Weighted clusters for the spin-1/2 Heisenberg model on a six-coordinated tetragonal net, J = (1, 1)

Spins 1/2 sit on an infinite six-coordinated tetragonal net. Its 3D cell has four sites (A1 to A4), and A2(0,0,−1) is A2 shifted by (0,0,−1) cells. Each cell's twelve bonds form two symmetry classes:
class 1, J₁ = 1: A1–A2, A1–A2(0,0,−1), A1–A3, A1–A3(0,0,1), A2–A4, A2–A4(0,0,1), A3–A4, A3–A4(0,0,−1) (making one-dimensional strands)
class 2, J₂ = 1: A1–A2(0,1,0), A1–A3(1,0,0), A2–A4(1,0,0), A3–A4(0,1,0) (making squares)
H = Σ J Sᵢ·Sⱼ counts each bond once, with ħ = 1. Bound the ground-state energy per site, e.

Bounds are rounded outwards (lower ones down, upper ones up), and a tiny safety margin can shift even round values. Gaps and percentages come from the printed numbers.

Let c₁, c₂ be the means of ⟨S·S⟩ over each class. Then e = 2c₁ + c₂. Adding angular momenta shows 4c₁ + 2c₂ ≥ −2 on a six-arm star (A1, A2, A3, A2(0,1,0), A2(0,0,−1), A3(1,0,0), A3(0,0,1)). Multiplying by 0.5 gives e ≥ −1.0000.

Any state bounds e from above. These repeat a unit along the given cell vectors, perhaps with commuting or disjoint gates on top, so that interval arithmetic can evaluate them on the infinite lattice.
optimized unit | repeated by | e ≤
four unentangled spins | (1,0,0) (0,1,0) (0,0,1) | −0.75 + 10⁻⁶
four spins with 12 commuting gates exp(−iθSᶻSᶻ), one a bond, in local axes | (1,0,0) (0,1,0) (0,0,1) | −0.8848
one 16-site cluster | (1,1,−1) (1,−1,−1) (0,1,2) | −0.8395
one 16-site cluster joined by four 4-site gates | (1,1,−1) (1,−1,−1) (0,1,2) | −0.8866

For Anderson's cluster bound, spread one cell's total couplings, 8 for c₁ and 4 for c₂, over the matching terms in a cluster, to make an operator W. Averaged over its symmetry copies, ⟨W⟩ = 4e in the ground state, so e ≥ λ/4 for its lowest eigenvalue λ. The weights can be tuned, and other terms added with weights that cancel over equivalent places, since neither changes that average. These are six of 43 clusters tried with tuned weights, each the best trade-off of bound and simplicity in its size range, except V, picked as a weaker contrast:
I, a square with one of its 16 neighbours: A1, A2, A4(1,0,0), A3(1,0,0), A1(0,0,1)
II, A1 with its six neighbours and one further site: A1, A2, A3, A2(0,0,−1), A3(0,0,1), A4, A2(0,1,0), A3(1,0,0)
III, A1 with its six neighbours and three further sites: A1, A2, A3, A2(0,0,−1), A3(0,0,1), A4, A2(0,1,0), A3(1,0,0), A2(−1,0,0), A3(0,−1,0)
IV, A1 with its six neighbours and five further sites: A1, A2, A3, A2(0,0,−1), A3(0,0,1), A4, A2(0,1,0), A3(1,0,0), A1(0,0,1), A1(0,0,−1), A2(−1,0,0), A3(0,−1,0)
V, a square with eight of its 16 neighbours: A1, A2, A4(1,0,0), A3(1,0,0), A1(0,0,1), A2(0,0,−1), A3(1,0,1), A4(1,0,−1), A4, A1(1,0,0), A3(0,0,1), A2(1,0,−1)
VI, a class-1 square with its twelve neighbours: A1, A2, A4, A3(0,0,1), A3, A1(0,0,1), A2(0,0,−1), A4(0,0,1), A1(0,−1,0), A2(−1,0,0), A2(0,1,0), A3(1,0,0), A3(0,−1,0), A4(1,0,0), A1(−1,0,1), A4(0,1,1)

The table has certified lower bounds on e, with the number of free weights in brackets. The gap is from a row's best bound to the best trial state's energy, relative to that energy's magnitude, 0.8866.
cluster | sites | bonds by class | equal weights | tuned weights | added pair terms | added four-site terms | gap | seconds
I | 5 | 3+2 | −1.3350 | −1.2501 (3) | −1.2501 (5) | −1.2501 (6) | 41% | <0.1
II | 8 | 8+2 | −1.0582 | −1.0001 (1) | −1.0001 (2) | −1.0001 (5) | 13% | 0.3
III | 10 | 8+4 | −0.9929 | none free | −0.9805 (1) | none free | 11% | 0.5
IV | 12 | 12+4 | −1.0659 | −0.9922 (3) | −0.9791 (10) | −0.9789 (102) | 10% | 2
V | 12 | 16+4 | −1.1645 | −1.0992 (5) | −1.0928 (7) | −1.0908 (60) | 23% | 2
VI | 16 | 16+8 | −1.0880 | −0.9830 (2) | −0.9762 (5) | not run | 10% | 23
On VI, tuned weights close 52% of the gap from −1.0880 and added pair terms 3.4%. The 10 sites of III beat the 12 of V by 0.1103.

Number the sites of III from 1 to 10. Each row's terms share its weight evenly.
for | terms | weight
c₁ | 1–2, 1–3, 1–4, 1–5, 2–6, 3–6, 4–6, 5–6 | 8
c₂ | 1–7, 1–8, 6–9, 6–10 | 4
For total Sᶻ = 1, 2, 3, 4, 5, W's lowest levels are −3.9715, −3.9715, −3.9715, −0.8508, 3.0000, and no other sector goes below the least of them. Interval Cholesky factorization proves W ≥ −3.9715, so e ≥ −0.9929.

That optimum still tells apart operators that the lattice makes equivalent. Added terms equalize the set below.
added terms | mean beforehand | weight
S·S on 1–6 | 0.214 | −2.1
S·S on 2–5, 3–4 | 0.250 | 2.1
The two earlier weights are now 8, 4. With this rounding, W ≥ −3.9221, so e ≥ −0.9806, a gain of 0.0123. The table's −0.9805 comes from a separate certificate, with the weights tuned to seven decimals.

The best lower bound is the table's entry for VI with added pair terms, whose certificate isn't printed. So −0.9762 ≤ e ≤ −0.8866, which is 0.1366 to 0.2262 below the unentangled state's −0.75. Quantum Monte Carlo on 1152 sites at temperature 1/40 gives an uncertified −0.9040 ± 0.0002, 81% of the way from the lower bound to the upper.
uncertified mean | optimum of cluster VI | best trial state | difference × coefficient in e
c₁ | −0.3239 | −0.2936 | 0.0606
c₂ | −0.3285 | −0.2995 | 0.0290
The last column adds up to 0.0896, which is cluster VI's gap.

Retuning cluster IV, without added terms, at other values of J₂ gives these bounds, beside its uncertified means:
J₂ | e ≥ | c₁ | c₂
0.25 | −0.7833 | −0.37 | −0.19
0.5 | −0.8399 | −0.36 | −0.26
0.75 | −0.9111 | −0.34 | −0.31
1.25 | −1.0807 | −0.31 | −0.37
1.5 | −1.1752 | −0.30 | −0.39
2 | −1.3786 | −0.27 | −0.42
Used as a trial state at another J₂, the original ground state has energy e + (c₂)(J₂ − 1), which can't be below that row's bound. Since e ≤ −0.8866, J₂ = 2 gives c₂ ≥ (−1.3786 + 0.8866)/1 ≥ −0.492 and J₂ = 0.25 gives c₂ ≤ (−0.7833 + 0.8866)/(−0.75) ≤ −0.137.